An acceptor in a spherical valence band under uniaxial strain

The Luttinger parameters are γ₁ = 1 and γ₂ = γ₃ = 0.4. With spin-3/2 matrices J, in effective atomic units, H = p² − 0.4(p·J)² + 0.05J_z² − 1/r. Enclose E, the lowest level with F_z = L_z + J_z = 3/2 and even parity, in the 3D continuum.

Bounds are rounded outwards (lower ones down, upper ones up), and each ε up to which W ≥ 0 is proved is rounded down. Gaps and percentages come from the printed numbers.

The bands' inverse masses are 0.2 and 1.8. At p = 0 the states J_z = 3/2, 1/2, −1/2, −3/2 have energies 0.1125, 0.0125, 0.0125 and 0.1125, so the lowest edge is E₀ = 0.0125. The kinetic energy is ½p·Gp for a 12×12 matrix G, whose symmetric choice has eigenvalues −0.6 (×4), 1.4 (×6) and 3 (×2). The momenta commute, so 0.8iε_abc J_c can be added to G_ab for free, which makes them 0.2 (×10) and 5 (×2).

The kinetic energy is at least 0.1p², and the sector's lowest Coulomb level has n = 1, so E ≥ −1/(2·0.2·1²) + 0.0125 ≥ −2.488. From above, the trial function e^(−λr) with nℓ, m, spin = 1s, 0, 3/2 has ⟨H⟩ = 0.5λ² − λ + 0.1125, and λ = 1 gives E ≤ −0.387.

To prove E ≥ ε, show that H − ε has no negative eigenvalue. For a share t of the kinetic energy, write H − ε = [t(p² + λ²)/2 − 1/r] + W. The bracket is diagonal in the Sturmians, which are Coulomb functions with the common exponent λ and ⟨1/r⟩ = 1. Its entries are tλn − 1, with n = radial nodes + ℓ + 1, so only the first few are negative. W is a sum of squares ‖Xψ‖². Projecting each Xψ on a few Sturmians can only lower it, and leaves a finite matrix (Bazley–Fox).

Take t = 0.19, λ = 3.9 and ε = −1.433, so that W = ½p·(G − 0.19)p + diag(0.10055, 0.00055, 0.00055, 0.10055). Drop the last term, which is positive. Let c₁ to c₁₀ be ψ's coefficients on (nℓ, m, spin) = (1s, 0, 3/2), (2s, 0, 3/2), (3s, 0, 3/2), (3d, 2, −1/2), (3d, 1, 1/2), (3d, 0, 3/2), (4s, 0, 3/2), (4d, 2, −1/2), (4d, 1, 1/2), (4d, 0, 3/2). The bracket is nonnegative on all others, and on these it gives
  −0.259c₁² + 0.482c₂² + 1.223c₃² + 1.223c₄² + 1.223c₅² + 1.223c₆² + 1.964c₇² + 1.964c₈² + 1.964c₉² + 1.964c₁₀².
Projected on n ≤ 3, the term in p·(G − t)p adds
  1.422(c₁ + (√2/3)c₂ − (√3/3)c₃ + 1.140c₄ − 1.140c₅ + (80√6/243)c₆ − (1/3)c₇ + 0.4656c₈ − 0.4656c₉ + 0.3292c₁₀)²
  + 1.580(c₂ − (√2/2)c₇ + (80/81)c₈ − (80/81)c₉ + (40√2/81)c₁₀)²
  + 0.04651(c₄ − 0.4969c₅ + 0.3514c₆ + (√6/6)c₈ − 0.2029c₉ + 0.1434c₁₀)²
  + 0.03503(c₅ − 0.2347c₆ + (√6/6)c₉ − 0.09583c₁₀)²
  + 0.02728(c₆ + (√6/6)c₁₀)²
  + 0.03876(c₈ − 0.4969c₉ + 0.3514c₁₀)²
  + 0.02919(c₉ − 0.2347c₁₀)²
  + 0.02274(c₁₀)².
The sum has the diagonal 1.16, 2.38, 1.70, 3.12, 3.12, 2.18, 2.91, 3.86, 3.86, 2.92. Eliminating c₁₀ down to c₁ gives the pivots 2.92, 3.26, 2.76, 2.25, 2.07, 2.23, 1.80, 1.32, 0.970, 0.020. With no negative pivots, E ≥ −1.433.

Now every square is projected on n ≤ N + 1 and ℓ ≤ max ℓ + 1. The upper bound is Rayleigh–Ritz's on n ≤ N, with its own λ, and both are checked in interval arithmetic.
N | max ℓ | functions | λ | t | lower | upper | gap/binding | seconds, given λ
1 | 0 | 1 | 3.5 | 0.198 | −1.39 | −0.38 | 0.83 | 0.09
2 | 1 | 2 | 3.5 | 0.198 | −1.296 | −0.38 | 0.75 | 0.1
3 | 2 | 6 | 3.5 | 0.198 | −1.227 | −1.144 | 0.068 | 0.1
5 | 4 | 18 | 3.5 | 0.198 | −1.2115 | −1.190 | 0.018 | 0.1
7 | 5 | 34 | 3.5 | 0.198 | −1.2067 | −1.1981 | 0.0071 | 0.1
10 | 6 | 74 | 3.5 | 0.198 | −1.2041 | −1.2010 | 0.0026 | 0.1
14 | 7 | 122 | 3.5 | 0.198 | −1.20290 | −1.20184 | 8.7e-4 | 0.2
20 | 8 | 242 | 3.5 | 0.198 | −1.20239 | −1.20201 | 3.1e-4 | 0.4
28 | 10 | 442 | 3.5 | 0.198 | −1.20220 | −1.202060 | 1.2e-4 | 1
36 | 12 | 698 | 3.5 | 0.198 | −1.202133 | −1.202067 | 5.4e-5 | 3
The binding energy obeys 1.214567 ≤ E₀ − E ≤ 1.214633, and relative gaps use its lower end. The earlier lower bounds fall short of the best upper one by 106% (heaviest mass) and 19% (the worked projection).

Keeping only the lowest angular momenta, at N = 20 and the same λ, with t searched afresh:
max ℓ | its weight in ψ at N = 36 (uncertified) | lower | upper
0 | 0.6933 | −1.212 | −0.38
2 | 0.3066 | −1.20240 | −1.20192
4 | 2.7e-5 | −1.20239 | −1.20201
6 | 2.1e-9 | −1.20239 | −1.20201

At N = 20 and λ = 3.5, a small t leaves more Sturmians with tλn < 1, and a large t makes W ≥ 0 fail sooner:
t | 1/(tλ) | W ≥ 0 is proved up to ε = | lower
0.02 | 14.3 | −0.110 | none found
0.05 | 5.71 | −0.294 | −1.2064
0.1 | 2.86 | −0.600 | −1.2036
0.19 | 1.50 | −1.152 | −1.20245
0.198 | 1.44 | −1.201 | −1.20239

The best Ritz function's moments (uncertified), with the first trial's in brackets, are ⟨1/r⟩ ≈ 2.58 (1.00), ⟨r⟩ ≈ 0.648 (1.50), ⟨p²⟩ ≈ 11.4 (1.00), ⟨J_z⟩ ≈ 1.12 (1.50) and ⟨J_z²⟩ ≈ 1.75 (2.25).

Other levels, bounded the same way:
sector | level | lower | upper | level − E ≥ | ≤
F_z = 1/2, even | 1 | −1.2544 | −1.2542 | −0.0524 | −0.0520
F_z = 3/2, odd | 1 | −0.5025 | −0.5024 | 0.6995 | 0.6998
F_z = 1/2, odd | 1 | −0.5204 | −0.5202 | 0.6816 | 0.6820

The sector's lowest level of H + gJ_z² is concave in g, and its slope is the mean ⟨J_z²⟩. So the chords between lower bounds at ±g and E ≤ −1.202067 enclose that mean.
g | lower at g | lower at −g | mean ≥ | ≤
0.01 | −1.184685 | −1.219640 | 1.738 | 1.758
0.002 | −1.198647 | −1.205630 | 1.710 | 1.782
0.0002 | −1.201793 | −1.202482 | 1.37 | 2.08